The saturation field of the spin-1 XXZ chain with biquadratic exchange

Each site n ∈ ℤ has a spin Sₙ of length 1 (ħ = 1), and

H = H₀ − h Sᶻ_total, with H₀ = Σₙ [SˣₙSˣₙ₊₁ + SʸₙSʸₙ₊₁ + 2 SᶻₙSᶻₙ₊₁ − (Sₙ·Sₙ₊₁)²].

Bracket h_sat, the least h at which the polarized state is a ground state.

Bounds and percentage ranges are rounded outwards (lower ends down, upper ends up). Excesses come from the printed numbers.

The polarized state has ⟨H₀⟩ = 2 × 1 − 1 = 1 per site. A magnon (one spin lowered by a step) of momentum k costs h + T(k), with T(k) = −4 + 2 cos k.

With u = cos k, h + T = h + 2u − 4. This is h − 2 at k = 0 and h − 6 at k = π. Over all k, the largest root in h occurs at k = π. Below it a magnon lowers the energy, so h_sat ≥ h₁ = 6, where h + T = 2(u + 1).

N magnons that change H₀ by E prove h_sat ≥ −E/N. A site named twice is lowered twice. On Bloch sums of the magnon pairs S₁S₁, S₁S₂, S₁S₃ and S₁S₄ with momentum 0, H₀ changes by [[−12, 4, 0, 0], [4, −7, 2, 0], [0, 2, −8, 2], [0, 0, 2, −8]], with lowest level at most −14.3896, so h_sat ≥ 7.1948, above h₁. Each row below limits the span from the first magnon to the last, in sites, which cramps the larger N.

N | greatest span | states | momentum | mean span | h_sat ≥ | above h₁?
2 | 48 | 49 | 0 | 0.3 | 7.1960 | yes
3 | 24 | 324 | π | 11.1 | 6.7884 | yes
4 | 12 | 430 | 0 | 7.1 | 7.1505 | yes
5 | 8 | 378 | π | 6.3 | 6.7198 | yes
6 | 6 | 216 | 0 | 5.3 | 6.4632 | yes

The two magnons favour S₁S₁ (71%), S₁S₂ (25%) and S₁S₃ (3.1%), with the rest spread over other configurations.

From above, H is the sum of the translates of

K = Sˣ₁Sˣ₂ + Sʸ₁Sʸ₂ + 2 Sᶻ₁Sᶻ₂ − (S₁·S₂)² − h[(1/2) (Sᶻ₁ + Sᶻ₂)],

whose polarized state lies below all its states with 1, 2, 3 and 4 magnons beyond h ≈ 6.000, 7.702, 2.000 and 0.000, so h_sat ≤ 7.702. Longer runs of sites, and added terms that cancel between translates, give these upper bounds:

cluster | equal shares | best terms added | excess over 7.1960 | time
S₁S₂ | 7.702 | 7.702 | 7.0% | 0.04 s
S₁S₂S₃ | 8.988 | 7.38601 | 2.6% | 0.06 s
S₁…S₄ | 8.800 | 7.268 | 1.0% | 0.09 s
S₁…S₅ | 8.560 | 7.223 | 0.38% | 0.3 s

So 7.1960 ≤ h_sat ≤ 7.223, which exceeds h₁ by 19.9 to 20.4%. The lower bound comes from the row with N = 2 and greatest span 48, and the upper from the row S₁…S₅, by separate certificates that are not printed.

With coupling g on (Sₙ·Sₙ₊₁)², and 2, 3 and 4 magnons kept within spans of only 32, 16 and 10 sites, which can understate or hide their binding:

g | h₁ | reached at | from 2 to 4 magnons | best upper bound on S₁…S₅
−0.25 | 6 | k = π | not needed | 6.0001
−0.5 | 6 | k = π | 6.0818 (N = 2) | 6.1290
−1.5 | 6 | k = π | 8.4129 (N = 2) | 8.4258
−2 | 6 | k = π | 9.6471 (N = 2) | 9.6546
−3 | 6 | k = π | 12.1314 (N = 2) | 12.1349